How much charge puts AlH¹³⁺'s 4fφ level at −50/9?

An electron in ℝ³ has H = −½Δ − λ(13/r_A + 1/r_B) in atomic units, with A and B fixed 1.5 apart. 4fφ is the lowest level with axial angular momentum 3. We enclose the coupling λ at which its energy is −50/9.

Bounds are rounded outwards (lower ones down, upper ones up), and the denominator ⟨P·WP⟩ is rounded down. Gaps come from the printed bounds.

Put ξ = (r_A+r_B)/1.5, η = (r_B−r_A)/1.5 and ψ = (x+iy)³e^(−2.5ξ)P(ξ,η), with AB along z. Times 2r_Ar_B, the equation becomes LP = λWP, with W = 21ξ + 18η ≥ 3 and
LP = −(ξ²−1)(P_ξξ − 5P_ξ) − 8ξ(P_ξ − 2.5P) − (1−η²)(P_ηη − 6.25P) + 8ηP_η.
L is symmetric for the weight [(ξ²−1)(1−η²)]³e^(−5ξ), under which ξ and η are independent, with ⟨ξ⟩ = 726/365, ⟨ξ²⟩ = 7633/1825, ⟨η²⟩ = 1/9, ⟨η⁴⟩ = 1/33, ⟨η⁶⟩ = 5/429, ⟨η⁸⟩ = 7/1287, ⟨η¹⁰⟩ = 7/2431 and ⟨η¹²⟩ = 7/4199.

λ is the lowest eigenvalue of this problem, and Temple's bound needs a floor ρ under the second. The values of 1/λ are the eigenvalues of the attraction relative to −½Δ + 50/9. For one charge Z they are (3/10)Z times 1/4 (once), 1/5, 1/6, …, from hydrogen's levels at m = 3. By Weyl's inequality, the sum's second is at most A's second plus B's first. So 1/λ₂ ≤ (39/10)(1/5) + (3/10)(1/4), and ρ = 200/171 will do. Adding the two top ones already gives λ ≥ 20/21.

L acts as
L(1) = 6.25 + 20ξ − 6.25η²,
L(η) = 14.25η + 20ξη − 6.25η³,
L(η²) = −2 + 24.25η² + 20ξη² − 6.25η⁴,
L(η³) = −6η + 36.25η³ + 20ξη³ − 6.25η⁵,
L(η⁴) = −12η² + 50.25η⁴ + 20ξη⁴ − 6.25η⁶,
so P = 3 + 7η + 9η² + 7η³ + 2η⁴ has LP = 0.75 + 60ξ + 57.75η + 140ξη + 175.5η² + 180ξη² + 210η³ + 140ξη³ + 44.25η⁴ + 40ξη⁴ − 43.75η⁵ − 12.5η⁶ and WP = 63ξ + 54η + 147ξη + 126η² + 189ξη² + 162η³ + 147ξη³ + 126η⁴ + 42ξη⁴ + 36η⁵.
Then ⟨P·LP⟩/⟨P·WP⟩ ≈ 1318.95/1348.69, the mean, is between 0.9779 and 0.978, so λ ≤ 0.978. The residual f = LP − 0.98WP is
0.75 − 1.74ξ + 4.83η − 4.06ξη + 52.02η² − 5.22ξη² + 51.24η³ − 4.06ξη³ − 79.23η⁴ − 1.16ξη⁴ − 79.03η⁵ − 12.5η⁶.
Averaged over η, f² is about 37.60 − 33.25ξ + 9.165ξ², and its exact coefficients give ⟨f²⟩ ≤ 9.81. The variance is at most ⟨f²/W⟩/⟨P·WP⟩, and W ≥ 3 puts that under 9.81/(3×1348.69) ≤ 0.00243. Temple's bound, mean − variance/(ρ − mean), is λ ≥ 0.9779 − 0.00243/(200/171 − 0.978) ≥ 0.965.

Goerisch's device recovers what W ≥ 3 wastes: for any polynomial w, ⟨f²/W⟩ ≤ 2⟨fw⟩ − ⟨Ww²⟩ + ⟨(f−Ww)²⟩/3. From 3.27 at w = 0, the best w of degrees (0,1) in ξ and η gives 3.00 (λ ≥ 0.9662), (1,2) gives 2.50 (λ ≥ 0.9682), (1,4) gives 0.319 (λ ≥ 0.9766), (2,6) gives 0.208 (λ ≥ 0.9770) and (4,8) gives 0.203 (λ ≥ 0.9771).

At w = 0, dropping any term but the 3 from 3 + 7η + 9η² + 7η³ + 2η⁴ leaves only λ ≤ 1.06 without 7η, only λ ≤ 1.02 without 9η², [0.517, 0.987] without 7η³ and [0.934, 0.979] without 2η⁴.

Lehmann's method maximizes Temple's bound over all P of given degrees in ξ and η, still with ρ = 200/171. The small w has the same degrees as P, and the large w, which the gap refers to, one more in ξ and two more in η. Each row raises whichever degree turns out to help more.
degrees | λ ≥ (small w) | λ ≥ (large w) | λ ≤ | gap/λ | time
(0,0) | none | 0.697 | 1.086 | 40% | 2 ms
(0,1) | 0.702 | 0.952 | 1.003 | 5.2% | 4 ms
(0,2) | 0.9351 | 0.9720 | 0.9819 | 1.0% | 6 ms
(0,3) | 0.9678 | 0.9762 | 0.9783 | 0.21% | 10 ms
(0,4) | 0.97456 | 0.97735 | 0.97783 | 0.049% | 20 ms
(1,4) | 0.97711 | 0.97754 | 0.97773 | 0.019% | 30 ms
(1,5) | 0.977548 | 0.977672 | 0.977701 | 0.0030% | 50 ms
(2,5) | 0.977641 | 0.977685 | 0.977699 | 0.0014% | 0.1 s
(2,6) | 0.9776858 | 0.9776952 | 0.9776975 | 0.00024% | 0.2 s

By scaling, charges 13 and 1 at the distance 1.5λ have the energy (−50/9)/λ². By the virial theorem, distance times energy falls as they part, so AlH¹³⁺ at 1.5 has 4fφ below (−50/9)/0.977698 ≤ −5.682.